Two unequal rooms joined by two doors

The hard box 0 < x < 14, 0 < y < 9 has a thin hard wall at x = 8, open for 0 < y < 4 and 5 < y < 7. Bound the lowest levels of the continuum −∇².

Bounds, including those on the lowest level's shift, are rounded outwards (lower ones down, upper ones up). Gaps, percentages and the shift come from the printed numbers.

Without the wall, the first levels are 277π²/15876 = 0.1722 and 130π²/3969 = 0.3233. With the doors shut, the first is 145π²/5184 = 0.27606. At energy E, the mode sin qy with q = mπ/9 has κ = √(q² − E), and with unit value at the wall and zero at both ends, its slope drops there by D = κ(coth 8κ + coth 6κ).

Weinstein's method lowers the levels by relaxing ψ = 0 on the wall to the single condition ∫gψ dy = 0. Take g = 12 on (4, 4.25), 5 on (4.25, 4.75), 10 on (4.75, 5), 8 on (7, 7.25) and 1 on (7.25, 9), so that G = ∫g sin qy dy = [12 cos(4q) − 7 cos(17q/4) + 5 cos(19q/4) − 10 cos(5q) + 8 cos(7q) − 7 cos(29q/4) − cos(9q)]/q. At E = 0.251:

m | κ | D | G | G²/D ≤
1 | 0.35938i | −1.5544 | 9.6833 | −60.32
2 | 0.4862 | 0.9757 | −2.7426 | 7.71
3 | 0.9196 | 1.839 | −4.494 | 10.99
4 | 1.3033 | 2.607 | −2.508 | 2.42
5 | 1.672 | 3.344 | 7.635 | 17.44
6 | 2.0336 | 4.067 | 0.857 | 0.19
7 | 2.3915 | 4.783 | −7.014 | 10.29
8 | 2.747 | 5.494 | 0.977 | 0.18
9 | 3.1014 | 6.203 | 3.649 | 2.15
10 | 3.4545 | 6.909 | −0.038 | 0.01

The later terms add at most 8.62, for a total of at most −0.32. A negative total means that the constraint removes the one level below E, so λ₁ ≥ 0.251. From above, let ψ solve −∇²ψ = Eψ in each room. Across the doors it is piecewise linear, with 0 at the ends and 6 at 2, 5 at 3.5, 4 at 5.5, 4 at 6 and 3 at 6.5. Its transform is F = [11/3 sin(2q) + 28/3 sin(7q/2) − 10 sin(4q) − 8 sin(5q) + 8 sin(11q/2) + 2 sin(6q) + 4 sin(13q/2) − 6 sin(7q)]/q². At E = 0.256:

m | κ | D | F | F²D ≤
1 | 0.366269i | −1.9716 | 15.2475 | −458.3
2 | 0.48103 | 0.9655 | 8.251 | 65.8
3 | 0.9169 | 1.834 | 6.293 | 72.7
4 | 1.3014 | 2.603 | 3.272 | 27.9
5 | 1.6704 | 3.341 | −6.327 | 133.8
6 | 2.0324 | 4.065 | −1.250 | 6.4
7 | 2.3905 | 4.781 | 3.814 | 69.6
8 | 2.7463 | 5.493 | −1.155 | 7.4
9 | 3.1006 | 6.201 | −1.351 | 11.4
10 | 3.454 | 6.908 | 0.242 | 0.5

The later terms add at most 45.9, for a total of at most −16.9. This has the sign of ∫|∇ψ|² − Eψ², so λ₁ ≤ 0.256. With several functions of each kind the sums become matrices, whose negative eigenvalues count the levels. The first row below starts afresh, with a constant g on each piece of wall and a single hat function in each door, and later rows subdivide these, most finely near the wall's tips.

functions g, ψ | λ₁ | λ₂ | λ₃ | λ₄ | λ₁'s gap/shift | time
2, 2 | 0.248 to 0.262 | 0.353 to 0.368 | 0.572 to 0.598 | 0.657 to 0.678 | 60% | 0.1 s
8, 8 | 0.2514 to 0.2541 | 0.3564 to 0.3592 | 0.5825 to 0.5876 | 0.6632 to 0.6671 | 11% | 0.2 s
15, 16 | 0.25221 to 0.25285 | 0.3572 to 0.3579 | 0.5836 to 0.5847 | 0.6644 to 0.6654 | 2.7% | 0.3 s
32, 33 | 0.252474 to 0.252536 | 0.3575 to 0.3576 | 0.5839 to 0.5841 | 0.6647 to 0.6649 | 0.26% | 0.5 s

The shift of λ₁ from the shut room is 0.02352 to 0.02359, and the table divides by the first. That is 23% of what removing the wall would give, with 67% of it open.